The transverse-field Ising model on a 12-site fragment of the triangular lattice, at Γ = 0.5

With Pauli matrices on 12 sites, H = C − Γ Σ Xᵢ and C = Σ J ZᵢZⱼ over 15 bonds:
J = −1 on 1–2, 2–5, 2–6, 3–8, 3–9, 4–5, 4–10, 5–6, 5–10, 6–7, 7–8, 7–11, 8–9, 8–11, 11–12
Bound the lowest energy E₀.

Bounds are rounded outwards (lower ones down, upper ones up), and the values g(b) are rounded down before they are summed. Errors come from the printed bounds.

C is least, −15, in 2 configurations, such as all up. So −15 − 12×0.5 = −21 ≤ E₀ ≤ −15. Give each site half of its bonds' energy, of size at most ½Σ|J|. Xᵢ anticommutes with that, so E₀ ≥ −2×√(0.5² + 0.5²) − 4×√(0.5² + 1²) − 4×√(0.5² + 1.5²) − 2×√(0.5² + 2²) ≥ −16.335.

No off-diagonal element is positive, so E₀ ≥ min Hψ/ψ over configurations, for any ψ > 0 (Barta). Take ψ = r^(C/2) with r = 0.52. If flipping site i raises C by 2bᵢ, then Hψ/ψ = Σ g(bᵢ) with g(b) = −b/2 − 0.5×0.52ᵇ, which is at least −2.037 at b = 4, −1.571 at 3, −1.136 at 2, −0.76 at 1, −0.5 at 0, −0.462 at −1, −0.85 at −2, −2.056 at −3, −4.839 at −4. The worst configuration at each value of C:
C | configurations | down spins of the worst | Hψ/ψ
−15 | 2 | {} | 2g(4) + 4g(3) + 4g(2) + 2g(1) ≥ −16.422
−13 | 6 | {1} | 2g(4) + 3g(3) + 4g(2) + 2g(1) + g(−1) ≥ −15.313
−11 | 30 | {3} | g(4) + 4g(3) + 3g(2) + 2g(1) + g(0) + g(−2) ≥ −14.599
−9 | 74 | {2} | g(4) + 2g(3) + 5g(2) + 2g(1) + g(−1) + g(−3) ≥ −14.897
−7 | 180 | {5} | g(4) + 2g(3) + 2g(2) + 4g(1) + 2g(0) + g(−4) ≥ −16.33
−5 | 348 | {1,5} | g(4) + 2g(3) + 2g(2) + 2g(1) + 2g(0) + 2g(−1) + g(−4) ≥ −15.734
−3 | 540 | {2,4,6,10} | g(4) + g(3) + 2g(2) + 2g(1) + 2g(0) + 3g(−1) + g(−4) ≥ −14.625
−1 | 756 | {5,7} | 3g(2) + 4g(1) + 2g(0) + g(−1) + g(−3) + g(−4) ≥ −14.805
1 | 810 | {5,8} | 6g(1) + 4g(0) + 2g(−4) ≥ −16.238
3 | 702 | {1,5,8} | 4g(1) + 4g(0) + 2g(−1) + 2g(−4) ≥ −15.642
5 | 486 | {2,4,6,8,10} | 2g(1) + 4g(0) + 4g(−1) + 2g(−4) ≥ −15.046
7 | 162 | {1,3,5,7,9,11} | 4g(0) + 6g(−1) + 2g(−4) ≥ −14.45
So Barta's bound is E₀ ≥ −16.422.

The eigenvector certifies −15.72270 ≤ E₀ ≤ −15.72269. It has mean X ≈ 0.24, and weight ≈ 0.81 on the 2 minima of C. Optimized Barta and Rayleigh bounds, with sizes counted after symmetry, and errors from that upper end relative to the 0.72269 that it gains below −15:
  log ψ ∝ C (1 parameter): −16.407 (95%) and −15.335 (54%)
  a weight per bond (7 parameters): −15.950 (31%) and −15.514 (29%)
  + ZᵢZⱼ at distance 2 (13 parameters, 0.1 s): −15.797 (10%) and −15.639 (12%)
  + all ZᵢZⱼ (26 parameters): −15.760 (5.2%) and −15.705 (2.4%)
  + any function of each bᵢ (30 parameters, 0.3 s): −15.739 (2.3%) and −15.7165 (0.86%)
Minimizing ⟨H⟩ subject only to ⟨O†O⟩ ≥ 0 needs no enumeration. It gives −15.844 (17%; 83 moments) with O spanned by 1 and single Paulis, −15.844 (17%; 169 moments) with bond ZZ too and −15.7242 (0.21%; 950 moments, 0.7 s) with all bond strings.

The two simple lower bounds at other fields, each retuned:
Γ | anticommutation ≥ | r | Barta ≥ | E₀ ≤
0.25 | −15.36 | 0.43 | −15.50 | −15.18
1 | −19.58 | 0.634 | −19.22 | −17.84
3 | −39.36 | 0.839 | −38.57 | −37.44
10 | −121.07 | 0.95 | −120.72 | −120.39